Mean-field theory and entanglement in the XY model in a field on an open chain of three sites

Each site has a spin ½ with Pauli matrices X, Y, Z, and a string is a product of these. Is the lowest energy of a product of single-site states also a lower bound on the lowest eigenvalue E₀?
  (a) H = −X₁X₂ − X₂X₃ − 3Y₁Y₂ − 3Y₂Y₃ − 5Z₁ − 3Z₂ − 5Z₃
  (b) H = −4X₁X₂ − 4X₂X₃ − Y₁Y₂ − Y₂Y₃ − X₁ − 2X₂ − X₃

Bounds are rounded outwards (lower ones down, upper ones up). Percentages come from the rounded numbers as printed.

(a) Such a product, with Bloch vectors (xᵢ, yᵢ, zᵢ), has the energy E = −x₁x₂ − x₂x₃ − 3y₁y₂ − 3y₂y₃ − 5z₁ − 3z₂ − 5z₃. Each vector has length at most 1, so with one Lagrange multiplier for each site,
  L = 6(x₁² + y₁² + z₁²) + 4(x₂² + y₂² + z₂²) + 6(x₃² + y₃² + z₃²) ≤ 16,
and completing the squares gives
  2E + L + 127/12 = (3/2)(2y₁ − y₂)² + (3/2)(−y₂ + 2y₃)² + y₂² + (1/4)(4z₂ − 3)² + (1/6)(6x₁ − x₂)² + (1/6)(−x₂ + 6x₃)² + (11/3)x₂² + (1/6)(6z₁ − 5)² + (1/6)(6z₃ − 5)².
So every product of single-site states, and every mixture of them, has E ≥ −(16 + 127/12)/2 = −319/24 ≥ −13.2917.

Now allow entanglement, and take the state (unnormalized, with Z = 1 on ↑):
  7|↑↑↑⟩ − |↑↓↓⟩ − |↓↓↑⟩ on sites 1, 2 and 3, with ⟨Z₁⟩ = ⟨Z₃⟩ = 49/51, ⟨Z₂⟩ = 47/51, ⟨X₁X₂⟩ = ⟨X₂X₃⟩ = −14/51, ⟨Y₁Y₂⟩ = ⟨Y₂Y₃⟩ = 14/51
This gives ⟨H⟩ = 14/51 + 14/51 − 3·(14/51) − 3·(14/51) − 5·(49/51) − 3·(47/51) − 5·(49/51) = −229/17 ≤ −13.4705. That is 1.3% deeper than the bound on products. So mean-field theory gives no lower bound, and every ground state is entangled.

On any set of mutually anticommuting strings P, Σ⟨P⟩² ≤ 1, because the operator Σ⟨P⟩P has the mean Σ⟨P⟩² and squares to that same number. These inequalities can be added with weights. The weighted sets
  1 × {X₁X₂, Z₁}
  6 × {Y₁Y₂, Z₁}
  3 × {X₂X₃, Y₁Y₂, Z₂}
  2 × {X₁X₂, Y₂Y₃, Z₂}
  7 × {Y₂Y₃, Z₃}
add up to 3⟨X₁X₂⟩² + 3⟨X₂X₃⟩² + 9⟨Y₁Y₂⟩² + 9⟨Y₂Y₃⟩² + 7⟨Z₁⟩² + 5⟨Z₂⟩² + 7⟨Z₃⟩² ≤ 19. By Cauchy–Schwarz, with each squared coupling divided by its coefficient in that sum,
  ⟨H⟩² ≤ 19·(1/3 + 1/3 + 9/9 + 9/9 + 25/7 + 9/5 + 25/7) = 23161/105,
so all states have ⟨H⟩ ≥ −14.8520.

Hence −14.8520 ≤ E₀ ≤ −13.4705, a gap of 10% of the trial energy's depth below the spectrum's mean (at 0). Numerically (uncertified) E₀ ≈ −13.5342, so the lower bound has 95% of the slack.

(b) Here E = −4x₁x₂ − 4x₂x₃ − y₁y₂ − y₂y₃ − x₁ − 2x₂ − x₃. With
  L = 5(x₁² + y₁²) + 10(x₂² + y₂²) + 5(x₃² + y₃²) ≤ 20,
we have
  2E + L + 4 = (1/5)(5y₁ − y₂)² + (1/5)(−y₂ + 5y₃)² + (48/5)y₂² + (1/5)(5x₁ − 4x₂ − 1)² + (1/5)(−4x₂ + 5x₃ − 1)² + (18/5)(x₂ − 1)².
So every product of single-site states has E ≥ −(20 + 4)/2 = −12.

Now allow entanglement, and take the state:
  5|↑↑↑⟩ + 6|↑↑↓⟩ + 7|↑↓↑⟩ + 6|↑↓↓⟩ + 6|↓↑↑⟩ + 7|↓↑↓⟩ + 6|↓↓↑⟩ + 5|↓↓↓⟩ on sites 1, 2 and 3, with ⟨X₁⟩ = ⟨X₃⟩ = ⟨X₁X₂⟩ = ⟨X₂X₃⟩ = 72/73, ⟨X₂⟩ = 71/73, ⟨Y₁Y₂⟩ = ⟨Y₂Y₃⟩ = 12/73
This gives ⟨H⟩ = −4·(72/73) − 4·(72/73) − 12/73 − 12/73 − 72/73 − 2·(71/73) − 72/73 = −886/73 ≤ −12.1369. That is 1.1% deeper than the bound on products, so the ground state is entangled.

The weighted sets
  1 × {Y₁Y₂, X₁}
  1 × {Y₁Y₂, X₂}
  4 × {X₂X₃, Y₁Y₂}
  4 × {X₁X₂, Y₂Y₃}
  1 × {Y₂Y₃, X₂}
  1 × {Y₂Y₃, X₃}
add up to 4⟨X₁X₂⟩² + 4⟨X₂X₃⟩² + 6⟨Y₁Y₂⟩² + 6⟨Y₂Y₃⟩² + ⟨X₁⟩² + 2⟨X₂⟩² + ⟨X₃⟩² ≤ 12. By Cauchy–Schwarz,
  ⟨H⟩² ≤ 12·(16/4 + 16/4 + 1/6 + 1/6 + 1 + 4/2 + 1) = 148,
so all states have ⟨H⟩ ≥ −2√37 ≥ −12.1656.

Hence −12.1656 ≤ E₀ ≤ −12.1369, a gap of 0.24% of the trial energy's depth below the spectrum's mean (at 0). Numerically E₀ ≈ −12.1424, so the lower bound has 81% of the slack.